Six protons in the 0h11/2 shell with a delta force: bounds on the lowest I = 2 level

Six protons occupy one j = 11/2 orbit, a finite basis of 12 states, as in the simplest model of ¹⁵²Yb on a ¹⁴⁶Gd core. In MeV,
H = −2 n₀ − 0.49 n₂ − 0.26 n₄ − 0.16 n₆ − 0.11 n₈ − 0.06 n₁₀,
where n_J counts the pairs of angular momentum J = 0, 2, …, 10. The pair energies are those of an attractive contact force, scaled and rounded. Bound E, the lowest of the four levels with total spin I = 2.

Bounds are rounded outwards (lower ones down, upper ones up), and the certificate's collected terms down. Gaps and percentages come from the printed numbers.

⟨H⟩ depends only on the mean n_J ≥ 0, so minimizing it under any conditions that every state obeys bounds E from below. There are 6·5/2 = 15 pairs, so E ≥ 15·(−2) = −30. Written as a sum over pairs, I² fixes X = 6 n₂ + 20 n₄ + 42 n₆ + 72 n₈ + 110 n₁₀ at I(I + 1) + 6·4·j(j + 1) = 6 + 858 = 864. These sum rules give −14.763, at n₀ = 393/55 and n₁₀ = 432/55.

The square of the rank-k multipole operator (k = 2, …, 11) can't be negative. Recoupled into pairs, it is G_k = 6 + 2 Σ R_k(J) n_J ≥ 0, with R_k(J) = −12{11/2 11/2 J; 11/2 11/2 k} (a 6j symbol). With v particles unpaired (the seniority), the quasi-spin Casimir gives n₀ = (6 − v)(8 − v)/24. The levels divide into 1 with v = 2, 2 with v = 4 and 1 with v = 6, so n₀ ≤ 1.

Of these 11 inequalities the minimum violates six. Each step imposes the violated one that raises the bound most. Only the closest runners-up are named, and bounds come from the unrounded minima.
1. Imposing n₀ ≤ 1 gives E ≥ −5.635, at n₀ = 1, n₂ = 13/2 and n₁₀ = 15/2. In its place, G₁₁ (which was −8.3) would give −7.291, G₃ (which was −15) would give −8.084 and G₅ (which was −14) would give −9.028.
2. G₁₁ = 6 − (58786 n₀ + 35530 n₂ + 10659 n₄ + 1463 n₆ + 77 n₈ + n₁₀)/29393 is −3.86 there. Imposing G₁₁ ≥ 0 gives E ≥ −4.694, at n₀ = 1, n₂ ≈ 3.29, n₈ ≈ 8.79 and n₁₀ ≈ 1.92. In its place, G₃ (which was −9.4) would give −4.745 and G₅ (which was −0.90) would give −5.508.
3. G₃ = 6 − (6006 n₀ + 3198 n₂ − 1058 n₄ − 2730 n₆ + 294 n₈ + 2574 n₁₀)/3003 is −2.01 there. Imposing G₃ ≥ 0 gives E ≥ −4.693, at n₀ = 1, n₂ ≈ 3.14, n₆ ≈ 4.08, n₈ ≈ 1.90 and n₁₀ ≈ 4.88. In its place, G₇ (which was −0.24) would give −4.694.
4. G₅ = 6 − (14586 n₀ − 102 n₂ − 5695 n₄ + 4953 n₆ − 2445 n₈ + 4851 n₁₀)/7293 is −1.34 there. Imposing G₅ ≥ 0 gives E ≥ −4.654, at n₀ = 1, n₂ ≈ 3.03, n₆ ≈ 3.47, n₈ ≈ 3.30 and n₁₀ ≈ 4.20.
Now all 11 hold, and G₁₁ is no longer tight. For a certificate, subtract the conditions with rounded multipliers, collect terms, and give all 15 pairs the lowest coefficient:
H ≥ H − 1.3315 (1 − n₀) − 0.1022 G₃ − 0.028924 G₅ − 0.0041193 (X − 864)
≥ 1.44083 − 0.40626 n₀ − 0.40629 n₂ − 0.40098 n₄ − 0.40628 n₆ − 0.40629 n₈ − 0.40629 n₁₀
≥ 1.44083 − 15·0.40629 ≥ −4.654.
Leaving out one group at a time, the linear program falls to −5.961 without seniority and to −5.635 without the odd-rank G_k, and can spare the even-rank G_k.

Trial states in this sector bound E from above. One of greatest G₂, with n_J ≈ 0.97, 1.75, 2.56, 2.50, 2.54, 4.67, gives E ≤ −4.418. The best I = 2 vector in 55 determinants (10 ms), with n_J ≈ 1.00, 1.86, 2.27, 2.52, 2.82, 4.54, gives E ≤ −4.487. (The state of seniority 2 does as well, to three decimals.) The best vector's excess of 0.167 MeV over −4.654 comes from the certificate's terms (multiplier times value in the unrounded state), led by 0.1022·0.935 for G₃ (57%), 0.028924·2.01 for G₅ (35%) and 0.00531·2.27 for n₄ (7%). The other 1% is rounding.

For O of the form a†a†a† (T1) or a†a†a (T2), the three-body terms of O†O + OO† ≥ 0 cancel, which leaves 28 matrix conditions on the n_J, of size ≤ 6. Step 4 violates 16, above all T2 at rank 5/2. That one implies −65 n₀ − 65 n₂ + 224 n₄ − 8 n₆ + 42 n₈ − 48 n₁₀ ≥ 0, where step 4 has −353, and this cut alone gives −4.642. With all 28, a minimum (uncertified) has n_J ≈ 1.00, 2.13, 1.83, 2.67, 2.85, 4.52.
conditions | E ≥ | gap | time
sum rules | −14.763 | 584% | <1 ms
linear program | −4.654 | 9.5% | <1 ms
+ T1 | −4.619 | 7.5% | 20 ms
+ T2 | −4.532 | 2.6% | 40 ms
Gaps to the upper bound are shares of the 1.760 MeV of binding below −2.727, the mean energy of all states. So −4.532 ≤ E ≤ −4.487 MeV, with the lower bound from the T2 row, whose own certificate isn't printed.

Nearby spins have these numbers of levels, two lower bounds and upper bound.
I | levels | linear program | + T1, T2 | E ≤
0 | 3 | −6.01 | −6.01 | −6.00
2 | 4 | −4.66 | −4.54 | −4.48
3 | 3 | −3.74 | −3.55 | −3.16
4 | 6 | −4.60 | −4.49 | −4.26
5 | 3 | −3.67 | −3.49 | −3.21
6 | 7 | −4.51 | −4.41 | −4.15
7 | 4 | −3.56 | −3.40 | −3.15
8 | 6 | −4.39 | −4.28 | −4.10
The ground state lies at or below −6.00. Run on all 17 possible spins, listed or not, the linear program proves that it has I = 0, the least bound among the rest being −4.66 at I = 2.